From D towards DQG, one inequality at a time: quartet PdN, (9e, 6o)

The bond length is set to 1.78 Å. H is the Coulomb Hamiltonian of 9 electrons in the 6 natural orbitals of a ⁴A₂ CASSCF/def2-SVP (core potential on Pd) solution, with 8 inner orbitals (5 a₁, 1 a₂, 1 b₁, 1 b₂) kept full. This finite model is defined by its integrals in double precision, and its lower bounds say nothing about the continuum.

Orbitals (C2v labels; main atomic weights):
1 (b₁), 2 (b₂): Pd 4dπ
3 (a₁): σ; Pd 4d 51%, N 2p 34%
4 (a₁): σ*; N 2p 55%, Pd 4d 31%
5 (b₁), 6 (b₂): N 2pπ

The determinant Φ with occupations |222111⟩ and unpaired spins up lies at −181.2920 hartree. E is H's lowest quartet eigenvalue, in millihartree (mEh) from there, and −E will be called the correlation energy. Starting from the D lower bound, how much does each short violated inequality of type Q or G buy?

Energy bounds are rounded outwards (lower ones down, upper ones up). The gaps and percentages that follow come from the printed numbers.

⟨H⟩ is linear in the one- and two-electron density matrices (the moments), so its minimum under conditions that every state obeys is a lower bound, here certified in interval arithmetic. The minimizing moments are called the optimum. With annihilators a, occupations n = a†a and their total N, ⟨B†B⟩ ≥ 0 for any linear combination B of monomials aa (D), a†a† (Q) or a†a (G). With S_z = S = 3/2, the sum rules are ⟨X(N↑ − 6)⟩ = ⟨X(N↓ − 3)⟩ = ⟨XS₊⟩ = 0 for X = 1 or a†a.

Full CI (8 ⁴A₂ functions) gives a state Ψ with the leading weights |222111⟩ 0.933, |121221⟩ 0.027, |211212⟩ 0.027, |112122⟩ 0.0063, |111222⟩ 0.0057, |122121⟩ 0.00026 and occupations 1.961, 1.961, 1.940, 1.060, 1.039, 1.039. Ψ proves E ≤ −36.1371 and is numerically exact, so a lower bound's gap to that is its own slack. D gives E ≥ −4771.0, a gap of 13102% of the correlation energy, and DQG gives E ≥ −36.2265 (0.25%, in 0.08 s). Each step below finds a few monomials that expose a violation in the last optimum, imposes the condition on all their combinations (a small block of its matrix), and minimizes again. Progress is given as a share of the way from D to DQG. Moments are uncertified, and those of the D optimum include the occupations 2.330, 2.330, 0.000, 0.000, 2.170, 2.170.

Step 1. The optimum violates G on orbitals 1 [Pd 4dπ] and 6 [N 2pπ]. For B = a†₁↑a₆↓, B†B = (1−n₁↑)n₆↓ = n₆↓ − n₁↑n₆↓ has the rounded mean 0.000 in Ψ, but −2.727 in that optimum. Then E ≥ −4761.8, up by 9.2, and 0.2% of the way.

Step 2. The optimum violates G on orbitals 2 [Pd 4dπ] and 5 [N 2pπ]. For B = a†₂↑a₅↑, B†B = (1−n₂↑)n₅↑ = n₅↑ − n₂↑n₅↑ has the rounded mean 0.000 in Ψ, but −5.540 in that optimum. Then E ≥ −4749.0, up by 12.8, and 0.5% of the way.

Step 3. The optimum violates G on orbitals 2 [Pd 4dπ] and 6 [N 2pπ]. For B = a†₂↑a₆↑, B†B = (1−n₂↑)n₆↑ = n₆↑ − n₂↑n₆↑ has the rounded mean 0.000 in Ψ, but −6.013 in that optimum. Then E ≥ −4738.7, up by 10.3, and 0.7% of the way.

Step 4. The optimum violates G on orbitals 1 [Pd 4dπ] and 6 [N 2pπ]. For B = a†₆↑a₁↓, B†B = n₁↓(1−n₆↑) = n₁↓ − n₁↓n₆↑ has the rounded mean 0.000 in Ψ, but −3.618 in that optimum. Then E ≥ −4724.4, up by 14.3, and 1.0% of the way.

Step 5. The optimum violates G on orbitals 1 [Pd 4dπ] and 5 [N 2pπ]. For B = a†₁↑a₅↑, B†B = (1−n₁↑)n₅↑ = n₅↑ − n₁↑n₅↑ has the rounded mean 0.000 in Ψ, but −3.615 in that optimum. Then E ≥ −4712.5, up by 11.9, and 1.2% of the way.

Step 6. The optimum violates G on orbitals 1 [Pd 4dπ] and 6 [N 2pπ]. For B = a†₆↑a₁↑, B†B = n₁↑(1−n₆↑) = n₁↑ − n₁↑n₆↑ has the rounded mean 0.000 in Ψ, but −3.682 in that optimum. Then E ≥ −4665.4, up by 47.1, and 2.2% of the way.

Step 7. The optimum violates G on orbitals 1 [Pd 4dπ] and 5 [N 2pπ]. For B = a†₁↑a₅↓, B†B = (1−n₁↑)n₅↓ = n₅↓ − n₁↑n₅↓ has the rounded mean 0.000 in Ψ, but −3.339 in that optimum. Then E ≥ −4651.8, up by 13.6, and 2.5% of the way.

Step 8. The optimum violates G on orbitals 2 [Pd 4dπ] and 3 [σ]. For B = a†₂↑a₃↑, B†B = (1−n₂↑)n₃↑ = n₃↑ − n₂↑n₃↑ has the rounded mean 0.000 in Ψ, but −3.806 in that optimum. Then E ≥ −4634.4, up by 17.4, and 2.9% of the way.

Step 9. The optimum violates G on orbitals 1 [Pd 4dπ] and 3 [σ]. For B = a†₁↑a₃↑, B†B = (1−n₁↑)n₃↑ = n₃↑ − n₁↑n₃↑ has the rounded mean 0.000 in Ψ, but −2.372 in that optimum. Then E ≥ −4592.5, up by 41.9, and 3.8% of the way.

Step 10. The optimum violates G on orbitals 1 [Pd 4dπ] and 4 [σ*]. For B = a†₁↑a₄↑, B†B = (1−n₁↑)n₄↑ = n₄↑ − n₁↑n₄↑ has the rounded mean 0.000 in Ψ, but −1.599 in that optimum. Then E ≥ −4575.8, up by 16.7, and 4.1% of the way.

Some later steps, taken in the same way:
step | type | the block's lowest eigenvalue | E ≥ | of the way | gap over −E
15 | G | −2.3 | −4427.5 | 7.3% | 12152%
20 | G | −1.6 | −4167.8 | 13% | 11433%
30 | Q | −1.0 | −3524.7 | 26% | 9654%
40 | G | −0.85 | −2958.1 | 38% | 8086%

At step 10, withdrawing the block of step 1, 2, 3, 4, 5, 6, 7, 8, 9 or 10 would cost 26.4, 180.1, 103.6, 8.2, 110.1, 94.4, 11.1, 76.0, 43.5 or 16.7 mEh. After step 40, the whole matrices still have an eigenvalue of −0.98 in Q and −4.1 in G.